A Delsarte–Yudin test of a cyclic code of length 14 and dimension 9 over GF(2) as a ground state of 1/r⁴ on S¹³

N = 512 classical particles lie on the unit sphere in ℝ¹⁴, and r is the chord between two. The energy E sums 1/r⁴ over all 130816 pairs, and E₀ is its minimum. The candidate is the sequences of length 14 over GF(2) that obey the linear recurrence with characteristic polynomial z⁹ + z⁸ + z⁶ + z⁵ + z⁴ + z³ + 1, with each symbol replaced by ±1 and the whole vector normalized.

Bounds are rounded outwards (lower ones down, upper ones up). Unlike other decimals, differences from a bound (also as percentages) use its printed value, and shares of the slack are rounded so that they add up.

Words that differ in w places have the inner product 1 − (1/7)w. The code is linear, and listing it gives each word's partners as 77 at w = 4, 168 at w = 6, 203 at w = 8, 56 at w = 10, 7 at w = 12.

With t = x·y = 1 − r²/2, a pair has f(t) = 1/(2 − 2t)². The zonal polynomials of S¹³ are P₁ = t, P₂ = (14t² − 1)/13, P₃ = (16t³ − 3t)/13, P₄ = (96t⁴ − 32t² + 1)/65, P₅ = (24t⁵ − 12t³ + t)/13, P₆ = (528t⁶ − 360t⁴ + 54t² − 1)/221, … Decimals are calculated from unrounded values, and then rounded.
t | partners n | f | P₂ | P₃ | P₄ | P₅
−5/7 | 7 | 49/576 | 43/91 | −1265/4459 | 23201/156065 | −13505/218491
−3/7 | 56 | 49/400 | 11/91 | 9/4459 | −787/31213 | 2841/218491
−1/7 | 203 | 49/256 | −5/91 | 131/4459 | 929/156065 | −1837/218491
1/7 | 168 | 49/144 | −5/91 | −131/4459 | 929/156065 | 1837/218491
3/7 | 77 | 49/64 | 11/91 | −9/4459 | −787/31213 | −2841/218491
So E/N = ½ Σ n f = 9356011/115200. The candidate's structure factors S_k = 1 + Σ n P_k are S₁ = 0, S₂ = 0, S₃ = 0, S₄ = 1536/1715, S₅ = 0, S₆ = 1.0482, so it's a 3-design. Any configuration's S_k are sums of squares, and for h = Σ c_k P_k,
2E/N = 512c₀ − h(1) + Σ n (f − h) + Σ_(k≥1) c_k S_k.
A bound needs h ≤ f and c₁, c₂, … ≥ 0.

In an ideal 5-design, the 511 partners would have Σt = −1, Σt² = 249/7, Σt³ = −1, Σt⁴ = 41/7, Σt⁵ = −1. Gauss quadrature puts them at the roots of 6288t³ + 1456t² − 997t − 91, that is at −0.4934, −0.0846, 0.3465, with weights 60.71, 294.74, 155.55. Let h touch f nearby. The divided differences of f at −1/2, −1/2, −1/7, −1/7, 1/3, 1/3 are
order 0: 1/9, 1/9, 49/256, 49/256, 9/16, 9/16
order 1: 4/27, 259/1152, 343/1024, 399/512, 27/16
order 2: 371/1728, 1421/4608, 1911/2048, 1953/1024
order 3: 1813/6912, 2303/3072, 8379/4096
order 4: 2695/4608, 3185/2048
order 5: 3577/3072
Newton's products expand as
t + 1/2 = 1/2 + P₁
(t + 1/2)² = 9/28 + P₁ + (13/14) P₂
(t + 1/2)²(t + 1/7) = 23/196 + (65/112) P₁ + (52/49) P₂ + (13/16) P₃
(t + 1/2)²(t + 1/7)² = 639/10976 + (261/784) P₁ + (6799/8232) P₂ + (117/112) P₃ + (65/96) P₄
(t + 1/2)²(t + 1/7)²(t − 1/3) = 3/686 + (475/9408) P₁ + (5135/24696) P₂ + (1599/3136) P₃ + (325/504) P₄ + (13/24) P₅
So h = 0.324116 + 0.768564 P₁ + 1.20287 P₂ + 1.41778 P₃ + (507325/442368) P₄ + (46501/73728) P₅. The slack f − h = (49/3072)(t + 1/2)²(t + 1/7)²(t − 1/3)²(85 − 73t)/(1 − t)² is nonnegative on [−1, 1). Hence E₀/N ≥ (512c₀ − h(1))/2 ≈ (512 × 0.324116 − 4217/768)/2, and
80.228 ≤ E₀/N ≤ 81.216.

These bounds differ by 0.988, which is 25% of the 3.95 saved over random positions. Of the slack, 4.4% comes from t = −5/7, 0.6% from t = −3/7, 16.9% from t = 1/7, 26.1% from t = 3/7 and 52.0% from S₄.

Lower degrees give 63 (degree 1, contacts at −0.002), 69 (degree 2, contacts at −1, 0.068), 78.0 (degree 3, contacts at −0.277, 0.251) and 79.3 (degree 4, contacts at −1, −0.214, 0.292).